Quenched free energy of a disordered three-state Potts ladder

Each site of an infinite two-leg ladder has one of three colours. A step adds a rung, with weight u if its colours agree or v if not, times x for each leg along which the colour repeats. Steps are independently of type A with v = 6, B with v = 3 or C with v = 2, equally likely, and x = 3 and u = 1 throughout. Bound γ = lim ⟨ln Z⟩/N = −βf per step.

Bounds are rounded outwards (lower ones down, upper ones up), as are the least and greatest ratios below. Gaps come from the printed numbers.

The state is the last rung, alike or unlike. From the old state (row) to the new (column), the transfer matrices are A = [11 84; 7 108], B = [11 42; 7 54] and C = [11 28; 7 36].

By Jensen, averaging Z itself bounds γ from above: (1/3)A + (1/3)B + (1/3)C = [33 154; 21 198]/3 has the characteristic polynomial 3λ² − 231λ + 1100 and top eigenvalue (231 + √40161)/6 ≈ 71.9003, so γ ≤ 4.2753. Multiplying each type's matrix by some c > 0 only adds ⟨ln c⟩ to γ, but can improve this annealed bound (Morita). Annealing shifts the types' frequencies to 0.527, 0.278 and 0.195, and c = (3, 6, 8) counters that. It gives [187 728; 119 936]/3, with eigenvalue (1123 + 7√18521)/6 ≈ 345.9405, and subtracting (1/3) ln 3 + (1/3) ln 6 + (1/3) ln 8 leaves γ ≤ 4.1897. Such weights on runs of 2 and 3 steps give 4.1892474 and 4.1892474. From below, ln Z is convex in the entries' logarithms, so each entry may be replaced by its geometric mean: [11 46.2270; 7 59.4347] has eigenvalue 65.3847, and γ ≥ 4.1802.

End the product of matrices with the column e = (3, 4), which doesn't change γ. A step M after the k steps W multiplies Z by a weighted mean of the ratios of WMe's components to We's, whatever came earlier. So the mean logarithms of the least and greatest ratio bound γ.
k = 0: Ae = (369, 453): 453/4 to 123; Be = (201, 237): 237/4 to 67; Ce = (145, 165): 165/4 to 145/3. So (1/3) ln(453/4) + (1/3) ln(237/4) + (1/3) ln(165/4) ≤ γ ≤ (1/3) ln 123 + (1/3) ln 67 + (1/3) ln(145/3), or 4.177 ≤ γ ≤ 4.299.
k = 1: AAe = (42111, 51507): 113.701 to 4679/41; ABe = (22119, 27003): 59.609 to 59.944; ACe = (15455, 18835): 41.578 to 41.884; BAe = (23085, 27045): 9015/79 to 7695/67; BBe = (12165, 14205): 4735/79 to 4055/67; BCe = (8525, 9925): 41.877 to 42.413; CAe = (16743, 18891): 6297/55 to 115.469; CBe = (8847, 9939): 3313/55 to 61.014; CCe = (6215, 6955): 1391/33 to 1243/29. The unrounded ratios give 4.1882 ≤ γ ≤ 4.1976.
k = 2: AAAe = (4789809, 5857533): 113.723 to 113.743; AABe = (2511561, 3071157): 59.626 to 59.642; AACe = (1752145, 2142365): 41.593 to 41.608; ABAe = (2525715, 3082455): 114.152 to 114.188; ABBe = (1327035, 1619295): 59.967 to 59.996; ABCe = (927475, 1131575): 41.905 to 41.932; ACAe = (1771017, 2157429): 114.543 to 114.592; ACBe = (932193, 1135341): 60.278 to 60.317; ACCe = (652585, 794645): 42.189 to 42.225; BAAe = (2626515, 3076155): 113.742 to 113.776; BABe = (1377435, 1612995): 59.641 to 59.668; BACe = (961075, 1125275): 41.607 to 41.633; BBAe = (1389825, 1622025): 114.186 to 114.248; BBBe = (730425, 852225): 59.994 to 60.044; BBCe = (510625, 595625): 41.930 to 41.975; BCAe = (977595, 1137315): 114.590 to 114.674; BCBe = (514755, 598635): 60.315 to 3321/55; BCCe = (360475, 419075): 42.224 to 42.285; CAAe = (1905417, 2149029): 113.759 to 113.804; CABe = (999393, 1126941): 59.654 to 59.691; CACe = (697385, 786245): 41.620 to 41.653; CBAe = (1011195, 1135215): 114.218 to 114.299; CBBe = (531555, 596535): 60.019 to 60.084; CBCe = (371675, 416975): 41.953 to 42.012; CCAe = (713121, 797277): 114.633 to 114.742; CCBe = (375609, 419733): 60.349 to 60.436; CCCe = (263105, 293885): 42.255 to 42.334. The unrounded ratios give 4.18916 ≤ γ ≤ 4.18992.

Gaps are relative to the plain annealed bound's excess over the last row's midpoint, 0.0861.
k | sequences | γ ≥ | γ ≤ | gap | time
2 | 27 | 4.18916 | 4.18992 | 0.88% | <0.01 s
3 | 81 | 4.189240 | 4.189302 | 0.072% | <0.01 s
4 | 243 | 4.1892468 | 4.1892518 | 0.0058% | <0.01 s
5 | 729 | 4.18924733 | 4.18924773 | 0.00046% | <0.01 s

The periodic chain ABC grows at 4.1885 per step, below γ. Long pure stretches, with eigenvalues (119 + √11761)/2, 60 and (47 + √1409)/2, give 4.1907, above γ.